A Landau-level droplet of ten bosons at L = 31 with Gaussian repulsion: bounds from smaller clusters

Ten bosons in the plane are restricted to one Landau level, with orbitals of angular momentum 0, 1, 2, … and total angular momentum L = 31, which leaves 4,242 states. A pair of relative angular momentum m (even) has the energy V_m = (9/10)^m, as for a Gaussian potential in the lowest level. Bound the least interaction energy E.

Bounds are rounded outwards (lower ones down, upper ones up), the certificate's constant down, and the first term of each S(x) up. Gaps come from the printed numbers.

The energy is Σ V_m n_m, where n_m ≥ 0 is the mean number of pairs with that m, so conditions on the n_m bound it from below. The m of the 45 pairs sum to 10/2 times the part of L that isn't in the centre of mass, so Σ m n_m ≤ 10·31/2 = 155, a mean m ≤ 31/9. The optimum, on the convex hull of V_m, is n₂ = 12.5 and n₄ = 32.5, with V₂ = 0.81 and V₄ = 0.6561, so E ≥ 12.5·0.81 + 32.5·0.6561 → 31.44.

The guiding-centre structure factor at wave number √x is a mean square. Averaged over directions, that says S(x) = 5 exp(x/2) + Σ n_m L_m(x) ≥ 0, with Laguerre's L_m. With the first term rounded up, that optimum has S(1) ≈ 8.25 + 12.5·(−0.500) + 32.5·(−0.625) ≈ −18.3. Imposing it at 19 points up to x = 5 gives 32.16, at n₀ ≈ 11.41, n₄ ≈ 23.26 and n₆ ≈ 10.33 (rounded afterwards). The rounded certificate is V_m ≥ 0.95 − 0.066 m + 0.05 L_m(0.8) for m = 0, 2, …, 30, so E ≥ 45·0.95 − 0.066·155 − 0.05·7.46 ≥ 32.14. The unrounded certificate, which isn't printed, proves the stronger 32.16.

Clusters give another bound. Let e_k(M) be the least energy of k particles with angular momentum M. Any k of the ten have the same energy per pair as the whole, and a mean internal M ≤ 31(k − 1)/9, so the lower convex hull of e_k over all M ≤ 31 bounds that energy. Only M near the mean are listed, but the hull also takes in the others, bounded by diagonalization or by the hull for k − 1.
k = 3, mean M ≤ 62/9: for M = 2 to 11, e₃ ≥ 2.715, 2.5725, 2.4706, 2.3484, 2.2052, 2.1562, 2.0283, 1.8906, 1.8745, 1.7533. The hull rests on M = 6 and 9, so E ≥ (45/3)·[(19/27)·2.2052 + (8/27)·1.8906] ≥ 31.67.
k = 4, mean M ≤ 31/3: for M = 6 to 15, e₄ ≥ 4.9162, 4.7583, 4.5919, 4.4695, 4.3241, 4.1853, 4.032, 3.9438, 3.8177, 3.6907. The hull rests on M = 8 and 12, so E ≥ (45/6)·[(5/12)·4.5919 + (7/12)·4.032] ≥ 31.98.
k = 5, mean M ≤ 124/9: for M = 9 to 18, e₅ ≥ 8.011, 7.7983, 7.645, 7.4591, 7.2719, 7.1158, 6.927, 6.7989, 6.6396, 6.4777. The hull rests on M = 13 and 15, so E ≥ (45/10)·[(11/18)·7.2719 + (7/18)·6.927] ≥ 32.11.
k = 6, mean M ≤ 155/9: for M = 13 to 22, e₆ ≥ 11.6659, 11.431, 11.1927, 10.991, 10.8037, 10.5702, 10.4379, 10.2332, 10.0217, 9.851. The hull rests on M = 15 and 18, so E ≥ (45/15)·[(7/27)·11.1927 + (20/27)·10.5702] ≥ 32.19.

From above, the best single configuration, in the orbitals 1³ 4⁷ (exponents are occupations), has n₀, n₂, …, n₁₄ ≈ 13.80, 7.41, 14.77, 3.28, 5.74, 0, 0, 0 and, from all its unrounded n_m, E ≤ 33.71. Diagonalization gives 11.02, 7.35, 14.06, 8.91, 3.06, 0.55, 0.06, 0.001 and E ≤ 32.46.
bound | largest matrix | E ≥ | gap/32.46 | time
pairs | 1 | 31.44 | 3.1% | –
pairs and S(x) | 1 | 32.16 | 0.92% | 6 ms
k = 3 | 16 | 31.67 | 2.4% | 10 ms
k = 4 | 84 | 31.98 | 1.5% | 20 ms
k = 5 | 377 | 32.11 | 1.1% | 0.1 s
k = 6 | 532 | 32.19 | 0.83% | 0.2 s

For L = 28 to 33, the best of these methods, rerun at each L (reaching k = 8, 8, 6, 6, 6 and 5, with clusters capped at 1,600 states), put E in [33.33, 33.39], [32.98, 33.08], [32.54, 32.69], [32.19, 32.46], [31.84, 32.15], [31.51, 31.79]. So it falls strictly on reaching L = 29, 30, 31, 32 and 33, where the lowest state can't be a centre-of-mass excitation.